Weighted Anderson clusters for the spin-½ Heisenberg bond-alternating chain with four-spin exchange

Each cell n ∈ ℤ has spins aₙ and bₙ of length ½ (ħ = 1), and

H = Σₙ [aₙ·bₙ + 0.5 bₙ·aₙ₊₁ − 2 [(aₙ·bₙ)(aₙ₊₁·bₙ₊₁) + (bₙ·aₙ₊₁)(bₙ₊₁·aₙ₊₂)]].

Bound the ground-state energy per cell, e, by sharing each coupling among its copies in a finite cluster, equally and then optimally.

Gaps come from the printed, rounded bounds.

If the translates of K add up to H, then e is at least K's lowest level. All bounds are verified and rounded outwards. On the consecutive sites a₁, b₁, a₂, b₂, a₃ (written a₁…a₃), equal shares give

K = (1/2) (a₁·b₁ + a₂·b₂) + (1/4) (b₁·a₂ + b₂·a₃) − 2 [(a₁·b₁)(a₂·b₂) + (b₁·a₂)(b₂·a₃)].

The sectors of K begin at −2.069 for total spin ½ (5 multiplets), 0.125 for 3/2 (4) and 0.125 for 5/2 (1). The lowest is a root of 512λ³ + 1472λ² + 696λ − 327. So e ≥ −2.069.

On a₁…a₄, equal shares give

K = (1/3) (a₁·b₁ + a₂·b₂ + a₃·b₃) + (1/6) (b₁·a₂ + b₂·a₃ + b₃·a₄) − (a₁·b₁)(a₂·b₂) − (a₂·b₂)(a₃·b₃) − (b₁·a₂)(b₂·a₃) − (b₂·a₃)(b₃·a₄).

The sectors of K begin at −1.980 for total spin ½ (14 multiplets), −0.939 for 3/2 (14), 0.054 for 5/2 (6) and 0.125 for 7/2 (1). So e ≥ −1.980.

The lowest multiplet has ⟨a₁·b₁⟩ = −0.676, ⟨a₂·b₂⟩ = −0.644 and ⟨a₃·b₃⟩ = −0.631; ⟨b₁·a₂⟩ = −0.17, ⟨b₂·a₃⟩ = −0.20 and ⟨b₃·a₄⟩ = −0.24; ⟨(a₁·b₁)(a₂·b₂)⟩ = 0.480 and ⟨(a₂·b₂)(a₃·b₃)⟩ = 0.472; ⟨(b₁·a₂)(b₂·a₃)⟩ = 0.129 and ⟨(b₂·a₃)(b₃·a₄)⟩ = 0.148. To first order, moving part of a positive coupling to a copy with a higher mean, or of a negative coupling to a copy with a lower mean, raises the level, though the joint optimum need not follow this for every copy. Optimizing and rounding gives

K = −0.9 a₁·b₁ + 1.3 a₂·b₂ + 0.6 a₃·b₃ + 0.1 b₁·a₂ + 0.6 b₂·a₃ − 0.2 b₃·a₄ − 2.3 (a₁·b₁)(a₂·b₂) + 0.3 (a₂·b₂)(a₃·b₃) − 0.4 (b₁·a₂)(b₂·a₃) − 1.6 (b₂·a₃)(b₃·a₄).

The sectors of K begin at −1.9622 for total spin ½, −1.564 for 3/2, −0.705 for 5/2 and 0.125 for 7/2. So e ≥ −1.963. This cluster's −1.962 in the table below uses the shares before rounding.

Matrix-product states of bond dimension χ give e ≤ −1.878 (χ = 2), −1.907 (χ = 4) and −1.9155 (χ = 8 to 48). For 12 of the 20 clusters tried, picked by their results, the table has the lower bound with equal shares, that level's total spin, and the bound with optimized shares. A gap is the distance to −1.9155 as a fraction of |e| ≈ 1.9155.

cluster | spins | states | equal shares | total spin | gap | optimized | gap | time
a₁…a₃ | 5 | 32 | −2.069 | ½ | 8.0% | −2.067 | 7.9% | 0.01 s
a₁…b₃ | 6 | 64 | −2.067 | 0 | 7.9% | −2.067 | 7.9% | 0.01 s
a₁…a₄ | 7 | 128 | −1.980 | ½ | 3.4% | −1.962 | 2.4% | 0.05 s
a₁…b₄ | 8 | 256 | −1.981 | 0 | 3.4% | −1.962 | 2.4% | 0.08 s
a₁…a₅ | 9 | 512 | −1.955 | ½ | 2.1% | −1.936 | 1.1% | 0.1 s
b₁…a₆ | 10 | 1024 | −1.947 | 0 | 1.6% | −1.933 | 0.91% | 0.3 s
a₁…a₆ | 11 | 2048 | −1.945 | ½ | 1.5% | −1.9235 | 0.42% | 0.5 s
b₁…b₆ | 11 | 2048 | −1.945 | ½ | 1.5% | −1.9235 | 0.42% | 0.5 s
a₁…b₆ | 12 | 4096 | −1.945 | 0 | 1.5% | −1.9233 | 0.41% | 4 s
b₁…a₇ | 12 | 4096 | −1.936 | 0 | 1.1% | −1.9224 | 0.36% | 2 s
a₁…a₇ | 13 | 8192 | −1.939 | ½ | 1.2% | −1.9192 | 0.19% | 3 s
b₁…a₈ | 14 | 16384 | −1.931 | 0 | 0.81% | −1.9184 | 0.15% | 10 s

So −1.9184 ≤ e ≤ −1.9155. The lower bound comes from the row b₁…a₈, whose shares are listed below. Optimized, a₁…a₆ already beats the −1.931 of 14 spins with equal shares. On b₁…b₆ optimizing gains 0.0215. With the rest kept equal, reweighting aₙ·bₙ alone recovers 48% of the unrounded gain; bₙ·aₙ₊₁ alone, 28%; (aₙ·bₙ)(aₙ₊₁·bₙ₊₁) and (bₙ·aₙ₊₁)(bₙ₊₁·aₙ₊₂) alone, 75% (separate gains need not add up).

On b₁…a₈, the rounded shares below, listed from left to right, prove e ≥ −1.9184. At the optimum, some state of the lowest level gives all copies of a term one mean. The means are uncertified.

term | copies' means at equal shares | new shares | common mean at the optimum | trial state
aₙ·bₙ | −0.70, −0.70, −0.71, −0.71, −0.70, −0.70 | −0.04, 0.22, 0.33, 0.33, 0.2, −0.04 | −0.717 | −0.725
bₙ·aₙ₊₁ | −0.16, −0.12, −0.09, −0.08, −0.09, −0.12, −0.16 | −0.02, 0.06, 0.12, 0.19, 0.11, 0.06, −0.02 | −0.089 | −0.076
(aₙ·bₙ)(aₙ₊₁·bₙ₊₁) | 0.52, 0.52, 0.53, 0.52, 0.52 | −0.13, −0.62, −0.51, −0.63, −0.11 | 0.530 | 0.538
(bₙ·aₙ₊₁)(bₙ₊₁·aₙ₊₂) | 0.09, 0.06, 0.05, 0.05, 0.06, 0.09 | −0.2, −0.3, −0.51, −0.5, −0.3, −0.19 | 0.048 | 0.038

Periodic rings have the uncertified energies per cell −1.9221 for 6 cells (below [−1.9184, −1.9155]), −1.9182 for 7 (inside) and −1.9167 for 8 (inside).

With coupling J on (aₙ·bₙ)(aₙ₊₁·bₙ₊₁) and (bₙ·aₙ₊₁)(bₙ₊₁·aₙ₊₂), the cluster a₁…a₄ has these rounded best shares. The upper bounds use χ ≤ 16.

J | equal-share bound | shares of aₙ·bₙ | bₙ·aₙ₊₁ | (aₙ·bₙ)(aₙ₊₁·bₙ₊₁) | (bₙ·aₙ₊₁)(bₙ₊₁·aₙ₊₂) | e ≥ | e ≤
−0.5 | −1.075 | −0.35, 0.75, 0.6 | 0.1, 0.35, 0.05 | −0.75, 0.25 | −0.15, −0.35 | −1.0656 | −1.0566
−1 | −1.372 | −0.6, 1, 0.6 | 0.1, 0.45, −0.05 | −1.25, 0.25 | −0.25, −0.75 | −1.361 | −1.341
−3 | −2.599 | −1.2, 1.6, 0.6 | 0.1, 0.8, −0.4 | −3.3, 0.3 | −0.5, −2.5 | −2.572 | −2.492
−4 | −3.223 | −1.5, 1.9, 0.6 | 0.1, 1, −0.6 | −4.3, 0.3 | −0.6, −3.4 | −3.187 | −3.070